Zero-point energy of ⁷⁵As₂⁺ from local energies

The ²Π state of ⁷⁵As₂⁺, not rotating and with electron spin ignored, is modelled in cm⁻¹ on the whole line by

H = −1.013 d²/dx² + V, V = 34850y² + 1500y³ + 1100y⁴, y = 1 − e⁻ˣ < 1.

Here x = 1.5(r − 2.226) for a bond length r in Å, and the reduced mass 37.461 u gives the kinetic coefficient K = 1.013. V was fitted to CCSD(T)/def2-TZVPP energies from 2.00 to 2.51 Å (rms error 0.5 cm⁻¹ about its unrounded minimum) and made to keep a single well outside that range; the rounded numbers define H.

Enclose the lowest eigenvalue E₀, and test the spectroscopic formulas for ⁷⁵As₂⁺ against it. All claims are about this model, not about experiment.

Bounds, including any figure marked "at least", are rounded outwards (lower ones down, upper ones up). Slacks and percentages come from the printed numbers.

Expanding, V = 34850(x² − 0.957x³ + 0.5503x⁴ + …). Perturbation theory then gives levels Y₀₀ + ωₑ(v + ½) − ωₑxₑ(v + ½)², with ωₑ = 2√(1.013·34850) = 375.7821177, ωₑxₑ = 0.9031558 and Dunham's constant Y₀₀ = 0.0061297.

A Morse curve D(y − η)² has levels (2v + 1)√(KD)(1 − η) − K(v + ½)². With D = 34338.6 and η = 0, V minus that curve is about 511.4y² + 1500y³ + 1100y⁴, which is at least 0 (lowest at y = 0.000). So

E₀ ≥ √(1.013·34338.6) − 1.013/4 ≥ 186.25.

For A = d/dx + W(y), H = K A†A + U with U = V − KW² + K(1 − y)dW/dy, so E₀ ≥ min U. A linear W repeats the Morse comparison. A term wy² in W would cancel the 1500y³ at w ≈ 3.99, and keeps U bounded below for |w| < √(1100/1.013) = 33.0. Take

W = −0.47848 + 185.484y + 3.99y²,
U ≈ 187.6634 − 0.003273y − 5.786y² + 0.5956y³ + 1084y⁴.

U has minima 187.6557 at y = −0.052 and 187.6556 at y = 0.052, so E₀ ≥ 187.655. That removes 99% of the Morse bound's slack. It is still 0.016 under the best upper bound below, 187.6713631. In an uncertified grid solution the discarded K⟨A†A⟩ accounts for under 10⁻⁵ cm⁻¹, and the rest is the mean of U above the bound.

From above, take φ = exp(−185.03x − 185.5e⁻ˣ). Integrating by parts, 371⟨yⁿ⁺¹⟩ = (0.94 − n)⟨yⁿ⟩ + n⟨yⁿ⁻¹⟩, so ⟨y⟩ = 0.002534, ⟨y²⟩ = 0.0026950080, ⟨y³⟩ = 5.959×10⁻⁶ and ⟨y⁴⟩ = 2.1759×10⁻⁵. The kinetic energy is 1.013·185.03/2, and

E₀ ≤ ⟨H⟩ ≈ 93.717695 + 93.921030 + 0.008938 + 0.023935, at most 187.67160.

The local energy Hφ/φ ≈ 187.688 − 11.27y − 7.583y² + 1500y³ + 1100y⁴ has variance σ² = 0.25926. Also V ≥ 34300y², which puts E₁ above 556.9. Temple's inequality, E₀ ≥ ⟨H⟩ − σ²/(E₁ − ⟨H⟩), then lowers ⟨H⟩ by 0.25926/(556.9 − 187.67160) ≈ 0.000702, to E₀ ≥ 187.67089.

Now multiply φ by a polynomial F(y). Any positive ψ gives Barta's bound E₀ ≥ min Hψ/ψ, which is the factorization with W = −ψ′/ψ; a linear program chooses F for it. Temple's bound uses the F of lowest energy (Ritz's). Each slack is the distance below 187.6713631, relative to the anharmonic shift |E₀ − ωₑ/2| = 0.220.

degree ≤ | Barta | slack | Temple | slack | Ritz (upper) | time
0 | −209.87 | 181000% | 187.67089 | 0.22% | 187.67160 | 200 ms
2 | 186.65 | 464% | 187.67089 | 0.22% | 187.67160 | 500 ms
4 | 187.628 | 20% | 187.6713628 | 0.00014% | 187.6713631 | 500 ms
6 | 187.67036 | 0.46% | 187.6713630 | 4.5×10⁻⁵% | 187.6713631 | 700 ms
8 | 187.6713551 | 0.0036% | 187.6713630 | 4.5×10⁻⁵% | 187.6713631 | 1.4 s

Barta's certificate for degree ≤ 6 is F = 1 + 0.008573y + 0.00881y² − 1.32018y³ − 1.733y⁴ − 1.195y⁵ + 3.39y⁶. Its local energy dips to 187.67036 at y = −0.100, 187.67037 at y = −0.007, 187.67036 at y = 0.080, 426 at y = 0.860 and 2767 at y = 0.996, while φ has an rms width of 0.052 in y. Sturm's theorem shows that neither F nor (H − 187.67036)(Fφ)/φ has a root with y ≤ 1.

Barta's bound passes Temple's for φ alone at degree 8. For ⁷⁵As₂⁺ the best enclosure is 187.6713630 ≤ E₀ ≤ 187.6713631 cm⁻¹. Hence ωₑ/2 = 187.891 is too high by at least 0.21, ωₑ/2 − ωₑxₑ/4 = 187.66527 is too low by at least 0.0060 and ωₑ/2 − ωₑxₑ/4 + Y₀₀ = 187.6713996 is too high by at least 3.6×10⁻⁵.

Gaps and ratios use the printed bounds unless stated. Intermediate decimals and uncertified values are each rounded from full precision. The final lower bound is the table's at degree 6, and the worked certificates are lower rungs.